Vibrational levels v = 0 to 8 of ¹⁵N³⁷Cl

The ³Σ⁻ state of ¹⁵N³⁷Cl, not rotating and with electron spin ignored, is modelled in cm⁻¹ on the whole line by

H = −5.703 d²/dx² + V, V = 27330y² + 100y³ + 2100y⁴ − 600y⁵, y = 1 − e⁻ˣ < 1.

Here x = 1.9(r − 1.626) for a bond length r in Å, and the reduced mass 10.67 u gives the kinetic coefficient K = 5.703. V was fitted to CCSD(T)/def2-TZVPP energies from 1.40 to 2.00 Å (rms error 3 cm⁻¹ about its unrounded minimum) and made to keep a single well outside that range; the rounded numbers define H.

Enclose the eigenvalues E₀ < … < E₈. Could a single Morse curve have these 9 levels? All claims are about this model, not about experiment.

Bounds, including derived ones and any figure marked "at least", are rounded outwards (lower ones down, upper ones up). Unless stated otherwise, widths and differences come from the printed numbers.

A lower bound on E₈ from a trial function needs one on E₉ first. The Morse curve M = 28000y² − 54 lies under V, since V − M ≈ 54 − 670y² + 100y³ + 2100y⁴ − 600y⁵ is never negative for y ≤ 1 (Sturm's theorem). Its levels, 799.2096(v + ½) − 5.703(v + ½)² − 54, are lower bounds by the min–max principle: E₀ ≥ 344.1, E₁ ≥ 1131.9, E₂ ≥ 1908.3, E₃ ≥ 2673.3, E₄ ≥ 3426.9, E₅ ≥ 4169.1, E₆ ≥ 4899.9, E₇ ≥ 5619.2, E₈ ≥ 6327.2 and E₉ ≥ 7023.7.

As trial functions take φ_v = exp(−(69.3 − v)x − 69.8e⁻ˣ) L_v^(138.6 − 2v)(139.6e⁻ˣ), with L a Laguerre polynomial. They are the eigenfunctions of a Morse curve close to 27785y², and their mean energies ε and variances σ² are rational. Kato's inequalities, ε − σ²/(β − ε) ≤ E_v ≤ ε + σ²/(ε − α) for E_(v−1) ≤ α < ε < β ≤ E_(v+1), pass each level's best bound so far to its neighbour. Going down, the first step is 6344.3464 − 159.31/(7023.7 − 6344.3464) for E₈. Going up from E₀ ≤ 393.711, the first step is 1173.2522 + 29.35/779.5412 for E₁.

v | ε | σ² | lower | upper
0 | 393.7105 | 13.84 | 393.692 | 393.711
1 | 1173.2522 | 29.35 | 1173.214 | 1173.290
2 | 1942.6749 | 52.49 | 1942.605 | 1942.744
3 | 2701.9350 | 69.85 | 2701.841 | 2702.028
4 | 3450.9901 | 77.15 | 3450.885 | 3451.094
5 | 4189.7986 | 77.77 | 4189.691 | 4189.904
6 | 4918.3203 | 81.298 | 4918.207 | 4918.432
7 | 5636.5156 | 102.34 | 5636.370 | 5636.659
8 | 6344.3464 | 159.31 | 6344.111 | 6344.572

Lehmann's method uses all functions at once: if (H − λ)(H − 7023.7) is negative on a j-dimensional space, at least j levels lie between λ and 7023.7, and as at most 9 lie below that, E_(9−j) > λ. Take exp(−(61.3 + k)x − 69.8e⁻ˣ) for k = 0, …, N − 1, which span φ₀ to φ₈ at N = 9. With Ritz values from above, the widths for some of the levels, in parts per million of the fundamental (779.5 cm⁻¹), are as follows. The first row is the table above, and the others are taken before rounding. Only the first row's time includes optimizing the exponents.

functions | E₀ | E₁ | E₄ | E₆ | E₇ | E₈ | time
one each | 24 | 97 | 270 | 290 | 370 | 590 | 800 ms
N = 9 | <0.001 | 0.0036 | 3.9 | 31 | 75 | 270 | 10 ms
N = 13 | <0.001 | <0.001 | <0.001 | 0.0020 | 0.041 | 9.4 | 10 ms
N = 17 | <0.001 | <0.001 | <0.001 | <0.001 | <0.001 | <0.001 | 20 ms

For v = 4, 5 and 6, ε is provably below E_v (by up to 0.0051), so the mean alone would have been a false upper bound. The best of these enclosures for ¹⁵N³⁷Cl, rounded outwards, are:

v | E_v | E_v − 2E_(v−1) + E_(v−2)
0 | [393.70187, 393.70188] | –
1 | [1173.23398, 1173.23399] | –
2 | [1942.65900, 1942.65901] | [−10.10711, −10.10707]
3 | [2701.92727, 2701.92728] | [−10.15677, −10.15673]
4 | [3450.99088, 3450.99089] | [−10.20468, −10.20464]
5 | [4189.80368, 4189.80369] | [−10.25083, −10.25079]
6 | [4918.32116, 4918.32117] | [−10.29534, −10.29530]
7 | [5636.50042, 5636.50043] | [−10.33824, −10.33820]
8 | [6344.30009, 6344.30010] | [−10.37961, −10.37957]

A Morse spectrum has equal second differences, so these levels are not one. Extrapolating it from the lowest three gives 28E₂ − 48E₁ + 21E₀ for v = 8. That lies in [6346.95975, 6346.96072], and is too high by at least 2.6 cm⁻¹.

Gaps and ratios use the printed bounds unless stated. Intermediate decimals and uncertified values are each rounded from full precision.